CO¹³⁺ at a bond length of 0.6, 5gσ state: a lower bound for an excited state, by cutting at its nodes

An electron moves around two fixed nuclei on the z axis: A, of charge 8, at z = −0.3, and B, of charge 6, at z = 0.3. Its distances are a from A and b from B. In atomic units, without the constant Coulomb energy between A and B,
  H = −∇²/2 + V, with V = −8/a − 6/b.
Use the prolate spheroidal coordinates λ = 5(a + b)/3 and μ = 5(a − b)/3, and let p = λ² − μ², so that λ ≥ 1, −1 ≤ μ ≤ 1 and V = 20μ/(3p) − 140λ/(3p). The eigenfunctions with angular momentum 0 about the axis can be taken to be a function of λ times a function of μ. E is the energy of the one with no nodes in λ and four nodes in μ, named here by its united-atom limit. Numerically, E ≈ −4.00224 (computed). The task is to prove E ≥ −4.02 without a basis set.

On functions of λ and μ, 0.18p(H + 4.02) acts as the sum of
  L = −(λ² − 1)∂²/∂λ² − 2λ∂/∂λ + 0.7236λ² − 8.4λ and
  M = −(1 − μ²)∂²/∂μ² + 2μ∂/∂μ + 1.2μ − 0.7236μ².
Let F be L's eigenvalue with no nodes, and G be M's with four nodes. If −4.02 is replaced by a higher energy, F + G falls, because p > 0, and it vanishes at E. So the claim is that F + G ≥ 0. Numerically F ≈ −19.5489 and G ≈ 19.6436, so the two lower bounds can afford to lose 0.0947 between them.

To bound an eigenvalue with n nodes, cut the range at any n points. Vanishing there is n conditions, so by the min–max principle the eigenvalue is at least the lowest of the pieces' own lowest eigenvalues, for functions that vanish at the cuts. Nothing is lost if the cuts are at the true nodes. By Barta's inequality, a piece's lowest eigenvalue is at least the infimum of w = Lφ/φ, or Mφ/φ, for any smooth φ that is positive inside it. Take φ to be exp(−S) times a factor that vanishes at the cuts, with separate coefficients in S on each piece. Each round works on one variable, and first tries moving its cuts, if any are free to move. If there are none, or that wins back too little of the loss, it adds a term instead. The terms to try are drawn at random from a short list, with some constants sized from the computed mean of λ. They are judged by the total over the pieces, since moving the cuts can share out a gain. Optimized values are only computed. The losses come from the printed numbers, as does the final percentage, which is rounded up.

λ needs no cut.
On λ ≥ 1, with φ = exp(−αλ),
  w = −α²(λ² − 1) + (2α − 8.4)λ + 0.7236λ².
The best choice is α ≈ 0.177, for which inf w ≈ −23.3.

First cut μ at the nodes of the united atom's spherical harmonic, μ = −0.86, −0.34, 0.34 and 0.86.
On −1 ≤ μ ≤ −0.86, with φ = (−0.86 − μ) exp(−αμ),
  w = −α²(1 − μ²) + (1.2 − 2α)μ − 0.7236μ² − 2α(1 − μ²)/(−0.86 − μ) − 2μ/(−0.86 − μ).
The best choice is α ≈ 2.83, for which inf w ≈ 17.75.
On −0.86 ≤ μ ≤ −0.34, with φ = (0.86 + μ)(−0.34 − μ) exp(−αμ),
  w = −α²(1 − μ²) + (1.2 − 2α)μ − 0.7236μ² − (−2 + 2.4μ + 6μ²)/((0.86 + μ)(−0.34 − μ)) + 2α(1 − μ²)(−1.2 − 2μ)/((0.86 + μ)(−0.34 − μ)).
The best choice is α ≈ 1.67, for which inf w ≈ 18.14.
On −0.34 ≤ μ ≤ 0.34, with φ = (0.34 + μ)(0.34 − μ) exp(−αμ),
  w = −α²(1 − μ²) + (1.2 − 2α)μ − 0.7236μ² − (6μ² − 2)/((0.34 + μ)(0.34 − μ)) − 4αμ(1 − μ²)/((0.34 + μ)(0.34 − μ)).
The best choice is α ≈ 0.025, for which inf w ≈ 17.30.
On 0.34 ≤ μ ≤ 0.86, with φ = (0.86 − μ)(μ − 0.34) exp(−αμ),
  w = −α²(1 − μ²) + (1.2 − 2α)μ − 0.7236μ² − (−2 − 2.4μ + 6μ²)/((0.86 − μ)(μ − 0.34)) + 2α(1 − μ²)(1.2 − 2μ)/((0.86 − μ)(μ − 0.34)).
The best choice is α ≈ −1.62, for which inf w ≈ 19.63.
On 0.86 ≤ μ ≤ 1, with φ = (μ − 0.86) exp(−αμ),
  w = −α²(1 − μ²) + (1.2 − 2α)μ − 0.7236μ² + 2α(1 − μ²)/(μ − 0.86) + 2μ/(μ − 0.86).
The best choice is α ≈ −2.79, for which inf w ≈ 20.06.

Round 1. The bounds lose 3.8 on F and 2.3 on G, so work on F. The best S is about 0.18λ, for which w is −8.0, −12.7, −19.3, −22.4 and 26.4 at λ = 1.1, 1.9, 3.4, 7 and 14.3. Try another term in S:
  term | inf w
  ln(1 + λ) | −20.173
  ln(5 + λ) | −21.375
  ln(λ) | −19.586
  λ³ | not tried, as it would send w to −∞ for large λ
Keep ln(λ), so that S = αλ + β ln(λ).

Round 2. The bounds lose 0.037 on F and 2.3 on G, so work on G. The lowest piece is −0.34 ≤ μ ≤ 0.34. A piece's level rises as it shrinks, so adjust the cuts numerically, towards equal bounds. Rounded, the new cuts are at μ = −0.865, −0.355, 0.301 and 0.849, and inf w on the pieces is 18.50, 18.51, 18.54, 18.49 and 18.57.

Round 3. The bounds lose 0.037 on F and 1.2 on G, so work on G. An attempt to move the cuts gains little. The piece whose bound is furthest below its own computed level is −0.355 ≤ μ ≤ 0.301, where the best S is about 0.07μ, for which w is 68.3, 22.0, 18.5, 21.7 and 49.6 at μ = −0.32, −0.18, −0.03, 0.12 and 0.25. Try another term in S:
  term | inf w on each piece
  μ⁶ | 18.71, 18.82, 18.54, 18.78, 18.77
  1/(2 − μ) | 18.74, 19.39, 20.98, 19.03, 18.77
  1/(2 + μ) | 18.72, 19.05, 21.11, 19.41, 18.80
  ln(1 + μ²) | 18.62, 19.24, 21.25, 19.29, 18.68
Keep 1/(2 + μ), which has the highest total, so that S = αμ + β/(2 + μ).

Round 4. The bounds lose 0.037 on F and 0.92 on G, so work on G. The lowest piece is −1 ≤ μ ≤ −0.865. A piece's level rises as it shrinks, so adjust the cuts numerically, towards equal bounds. Rounded, the new cuts are at μ = −0.8695, −0.3701, 0.3116 and 0.854, and inf w on the pieces is 19.453, 19.446, 19.446, 19.442 and 19.454.

Round 5. The bounds lose 0.037 on F and 0.20 on G, so work on G. An attempt to move the cuts gains little. The piece whose bound is furthest below its own computed level is −0.8695 ≤ μ ≤ −0.3701, where the best S is about 2.4771μ + 1.17/(2 + μ), for which w is 20.04, 19.78, 19.45, 20.18 and 30.96 at μ = −0.84, −0.73, −0.62, −0.51 and −0.41. Try another term in S:
  term | inf w on each piece
  μ⁴ | 19.483, 19.791, 19.496, 19.521, 19.464
  μ² | 19.485, 19.807, 19.674, 19.527, 19.464
  ln(2 + μ) | 19.484, 19.789, 19.652, 19.529, 19.464
  1/(2 − μ) | 19.486, 19.826, 19.719, 19.519, 19.464
  μ³ | 19.484, 19.734, 19.723, 19.525, 19.464
Keep 1/(2 − μ), which has the highest total, so that S = αμ + β/(2 + μ) + γ/(2 − μ).

Round 6. The bounds lose 0.037 on F and 0.18 on G, so work on G. The lowest piece is 0.854 ≤ μ ≤ 1. A piece's level rises as it shrinks, so adjust the cuts numerically, towards equal bounds. Rounded, the new cuts are at μ = −0.87025, −0.36834, 0.31519 and 0.85509, and inf w on the pieces is 19.613, 19.613, 19.613, 19.613 and 19.613.

The bounds are now about −19.5865 and 19.6127, whose sum is safely positive. So it is enough to prove F ≥ −19.6 and G ≥ 19.6. On each piece, try subsets of the terms, and keep the fewest that leave room for rounding. Round their coefficients one at a time, optimizing the rest again. With these rounded coefficients, each piece's inequality is one for a polynomial on an interval, and is proved by Bernstein subdivision:
  λ ≥ 1: φ = exp(−S) with S = 0.848λ − 3.88 ln(λ) gives w ≥ −19.6
  −1 ≤ μ ≤ −0.87025: φ = (−0.87025 − μ) exp(−S) with S = −5.71μ − 1/(2 + μ) + 70/(2 − μ) gives w ≥ 19.6
  −0.87025 ≤ μ ≤ −0.36834: φ = (0.87025 + μ)(−0.36834 − μ) exp(−S) with S = −0.837μ − 0.5/(2 + μ) + 17/(2 − μ) gives w ≥ 19.6
  −0.36834 ≤ μ ≤ 0.31519: φ = (0.36834 + μ)(0.31519 − μ) exp(−S) with S = 4.924/(2 + μ) + 5.5/(2 − μ) gives w ≥ 19.6
  0.31519 ≤ μ ≤ 0.85509: φ = (0.85509 − μ)(μ − 0.31519) exp(−S) with S = 0.84μ + 15.3/(2 + μ) − 0.4/(2 − μ) gives w ≥ 19.6
  0.85509 ≤ μ ≤ 1: φ = (μ − 0.85509) exp(−S) with S = 4.8μ + 60/(2 + μ) − 0.8/(2 − μ) gives w ≥ 19.6
Hence F + G ≥ 0, and E ≥ −4.02, which is within 0.45% of the computed E.